Torsional levels of 2-phenylfuran

Let φ be the O–C–C–C dihedral angle of 2-phenylfuran (SMILES c1ccc(-c2ccco2)cc1). In cm⁻¹, on 2π-periodic functions,

H = −F d²/dφ² + V, F = 0.498, V = 574 − 717 cos 2φ + 123 cos 4φ + 20 cos 6φ.

V was fitted to MP2/def2-TZVP energies along a relaxed scan (rms error 3 cm⁻¹), and F to the inverse reduced moment of inertia; the rounded numbers define H. Let E₀ < E₁ < … be the levels whose states are even in φ and have period π. Bound the ground level E₀ and the spacings above it, and find what they prove about the shape of 2-phenylfuran. All claims are about this model, not about experiment.

Bounds, including derived ones, the tabulated min U and any figure marked "at least" or "at most", are rounded outwards (lower ones down, upper ones up). Percentages come from the printed numbers.

Between 0° and 90°, V peaks at 90° (1394.0). The well at 0° has V = 0.00 and V″ = 180.00, so its harmonic quantum is √(2·0.498·180.00) = 13.39 and its harmonic ground level 6.70.

For any S(φ), Barta's inequality with exp S gives E₀ ≥ min U, where U = V − 0.498(S″ + S′²). A cosine series S makes U a polynomial in cos 2φ, whose minimum is checked by Sturm's theorem.

S = 4.7 cos 2φ gives U ≈ 552.00 − 707.64 cos 2φ + 145.00 cos 4φ + 20.00 cos 6φ, with the minimum 8.06 at 9°.

S = 14.859 cos 2φ − 2.46 cos 4φ gives a U with the minima 9.884 at 8° and 10.003 at 35°.

S = 11.6256 cos 2φ − 1.0022 cos 4φ − 0.28727 cos 6φ gives a U with the minima 10.0153 at 6° and 10.0158 at 18°.

cosines in S | best min U found | distance to the upper bound 10.027051, relative to the zero-point energy 10.0 | time
1 | 8.0 | 20% | 80 ms
2 | 9.88 | 1.5% | 100 ms
3 | 10.015 | 0.12% | 200 ms
4 | 10.0232 | 0.039% | 200 ms
6 | 10.02692 | 0.0013% | 600 ms

Excited levels need another argument. Keep cos mφ for even m ≤ M. Within the omitted waves H ≥ 0.498m², and only the first 3 of them couple back, so a finite matrix bounds every level from below. That floor passes E₁ only from m ≈ √(62.63/0.498) = 11.2. The upper ends are Ritz values, and the results after this table use M = 40. Rows that would repeat the one above are left out.

M | E₀ | E₁ | time
8 | [−150, 12] | [12, 132] | 5 ms
16 | [−43, 11] | [10, 63] | 7 ms
24 | [10.027043, 10.027054] | [62.6251, 62.6278] | 9 ms
32 | [10.027050, 10.027051] | [62.627430, 62.627431] | 10 ms

In this table Barta's bound with 4 cosines is passed at M = 24. The lowest harmonic level, 6.70, is too low by at least 3.3.

With E₁ in [62.627430, 62.627431], the spacing E₁ − E₀ is 52.600 to 52.601. The same truncation works in the other sectors, where the bounds are subtracted before rounding. Among sin mφ with even m, the lowest level is 23.626 to 23.627 above E₀. Among cos mφ with odd m, the lowest level is at most 6×10⁻¹⁰ above E₀. Among sin mφ with odd m, the lowest level is 23.626 to 23.627 above E₀. E₀ is about 1384.0 below the lowest peak, at 90°.

Gaps and ratios use the printed bounds unless stated. Intermediate decimals and uncertified values are each rounded from full precision, but the harmonic levels use the printed ones.